Ground state of 11 particles with the logarithmic repulsion −ln r on a ring torus

11 identical classical particles lie on the torus (ρ − 1.5)² + z² = 1 (ρ is the distance from the z axis). Each of the 55 pairs adds v = −ln r, with r the straight-line distance. Enclose the lowest energy E₀ over all configurations.

Bounds are rounded outwards (lower ones down, upper ones up). Gaps come from the printed bounds.

The tangent in r² at r = 3.71 gives v ≥ −0.81104 − 0.036327r² (rounded outwards). All points lie in a ball of squared radius 6.25, so Σ_pairs r² ≤ 756.25, and E₀ ≥ −72.08. A regular 11-gon at ρ = 2.5 has the distances 1.409, 2.703, 3.779, 4.548, 4.949. Unrounded, they give v = −0.34264, −0.99444, −1.3294, −1.5147, −1.5992, so E₀ ≤ −63.584.

The best of 600 numerical descents (point group Cs), with its particles grouped by place on the meridian, and with distances and energies from the unrounded positions:
particles | ρ | z | azimuths φ (°) | nearest r | Σv within
5 | 2.43 to 2.44 | 0.34 to 0.38 | 68 132 197 263 327 | 1.5 to 1.55 | −12.745
6 | 2.42 to 2.49 | −0.4 to −0.14 | 0 35 100 165 230 295 | 1.49 to 1.55 | −18.574
Pairs between rows add −32.385. The total, verified and rounded up, gives E₀ ≤ −63.704.

Let K(x, x′) = Σ_m K_m(s, s′) cos m(φ − φ′), s being the place on the meridian. If each K_m is a positive semidefinite form in a few functions of s, then Σ_ij K, with i = j included, is a sum of squares. Subtracting it and sharing the one-body terms among the pairs gives E₀ ≥ 55 min [v − 2K(x, x′) + W(x) + W(x′)] with W = −K(x, x)/10. With functions adapted to the trial configuration above, a semidefinite program picks K at sampled positions, and the minimum is then bounded rigorously on small cells that cover all positions. Its dual, the relaxed optimum, is a pair distribution that no configuration need have. The table gives its (uncertified) particle count and mean z in zones cut midway between the rows above, omitting zones with under 0.01 and merging neighbours whose means nearly coincide. Gaps are relative to 11a|v′(a)| = 11.0, with a = 1.52 the median nearest distance.
functions for m = 0, 1, … | relaxed optimum | lower bound | gap | seconds
3 1 1 | 11 at 0.01 | −67.41 | 34% | 6.3
4 2 1 1 1 | 2.37 at 0.4, 8.63 at −0.11 | −64.565 | 7.8% | 5.3
6 4 3 2 2 1 | 11 at ≈0 | −64.028 | 2.9% | 4.9
8 7 5 4 3 2 2 1 1 | 5.5 at 0.36, 5.5 at −0.36 | −63.730 | 0.24% | 9.0
10 9 9 7 6 5 4 3 2 2 1 1 | 5.5 at 0.36, 5.5 at −0.36 | −63.729 | 0.23% | 11

A harmonic costs nothing on a thin ring where its own sum vanishes. On the trial's largest row, the unrounded angles give Σ_ij cos m(φ − φ′) = 0.24, 0.29, 0.55, 1.24, 10.47, 14.72, 1.8, 0.65, 0.68, 0.67, 35.3 for m = 1 to 11. Of the best kernel's gap of 0.025 (with shares from unrounded values), 30% is the trial's Σ_ij K, led by m = 4 (10%), m = 3 (7%) and m = 1 (6%). Passing from sampled positions to whole cells loses 18%, and the rest is pairs above the minimum.

In all, −63.729 ≤ E₀ ≤ −63.704, a gap of 0.23% against the tangent's 76%.